Quantum Max Cut on a ring of 3 linked tetrahedra

On 12 qubits, hᵢⱼ = (1 − SWAPᵢⱼ)/2 projects on a singlet. Bound the top eigenvalue λ of Σ hᵢⱼ over the 21 edges 1–2, 1–3, 1–4, 1–12, 2–3, 2–4, 3–4, 4–5, 5–6, 5–7, 5–8, 6–7, 6–8, 7–8, 8–9, 9–10, 9–11, 9–12, 10–11, 10–12, 11–12.

Bounds are rounded outwards (lower ones down, upper ones up). Percentages come from the printed bounds, and the share of λ that the matching achieves is rounded down.

Any state's score bounds λ from below. A maximum cut, {1,4,7,8,10,11} | {2,3,5,6,9,12}, misses 1–4, 2–3, 5–6, 7–8, 9–12, 10–11, and scores 15/2 as a product state. Singlets on the matching 1–4, 2–3, 5–8, 6–7, 9–11, 10–12 leave 1/4 on the other edges, and score 6 + 15/4 = 9.75.

From above, a star of d edges has Σh ≤ (d+1)/2, so the positive parts of 2⟨h⟩ − 1 form a fractional matching. Its dual, yᵢ + yⱼ ≥ 1 with y = 1/2 on every vertex, gives λ ≤ (21 + 6)/2 = 13.5.

Squares of Hermitian operators are nonnegative, and expand by h² = h and {hᵢⱼ, hᵢₖ} = (hᵢⱼ + hᵢₖ − hⱼₖ)/2. Images are under the 48 symmetries generated by (6 7), (10 11), (2 3), (1 4)(5 12)(6 10)(7 11)(8 9) and (1 5 9)(2 6 10)(3 7 11)(4 8 12).
  (9 − 4(h₁,₂ + h₁,₃ + h₁,₄ + h₁,₁₂))² = 81 − 32(h₁,₂ + h₁,₃ + h₁,₄ + h₁,₁₂) − 8(h₂,₃ + h₂,₄ + h₂,₁₂ + h₃,₄ + h₃,₁₂ + h₄,₁₂), weight 1, 6 images
  (3 − 2(h₁,₂ + h₁,₃ + h₂,₃))² = 9 − 6(h₁,₂ + h₁,₃ + h₂,₃), weight 4, 6 images
The weighted sum is ≥ 0, with constant 6×81 + 6×4×9 = 702. Dropping non-edges, each coefficient of −h should reach 64:
  12 edges like 1–2: 32 + 8 + 4×6 = 64
  1–4, 5–8, 9–12: 2×32 = 64
  1–12, 4–5, 8–9: 2×32 = 64
  2–3, 6–7, 10–11: 2×8 + 2×4×6 = 64
So λ ≤ 702/64 < 10.9688.

Diagonalization certifies 10.30277 ≤ λ ≤ 10.30278. Measured from the lower end, the stars are 31% off and these squares 6.5%. At level k of a hierarchy, a semidefinite program finds the best sum of squares of degree-k polynomials in Paulis or swaps:
  Pauli level 1 (9 moments): λ ≤ 12.0001, 16% off
  swap level 1 (115 moments): λ ≤ 10.4072, 1.0% off
  Pauli level 2 (115 moments, 0.1 s): λ ≤ 10.30278, <0.001% off
  swap level 1 plus products of two edges (419 moments, 0.5 s): λ ≤ 10.30278, <0.001% off

Uncertified ⟨h⟩ at swap level 1 (in brackets, the top eigenstate), for one edge of each symmetry class: 0.33 (0.25) on 1–2, 0.60 (0.72) on 1–4, 0.70 (0.72) on 1–12, 0.83 (1.00) on 2–3. The relaxation puts 4.025 on the 10 pairs within {1…5}, where a total spin ≥ 1/2 allows (5 − 1)(5 + 3)/8 = 4. That constraint with its symmetry images gives 10.3882, closing 18% of the gap.

Total spin 6 scores 0. For each lower total spin S, the top eigenvalue, and its bound from swap level 1 with ⟨hS²⟩ = S(S+1)⟨h⟩ imposed:
  S = 5, irrep [11,1], dimension 12 − 1 = 11: 3; bound 3.090
  S = 4, irrep [10,2], dimension 66 − 12 = 54: 5.698; bound 5.943
  S = 3, irrep [9,3], dimension 220 − 66 = 154: 7.755; bound 7.944
  S = 2, irrep [8,4], dimension 495 − 220 = 275: 8.914; bound 9.276
  S = 1, irrep [7,5], dimension 792 − 495 = 297: 9.754; bound 10.096
  S = 0, irrep [6,6], dimension 924 − 792 = 132: 10.303; bound 10.408
Only S = 0 has a bound reaching λ.

By the printed squares alone, the matching achieves 9.75/10.9688 ≥ 88.8% of λ.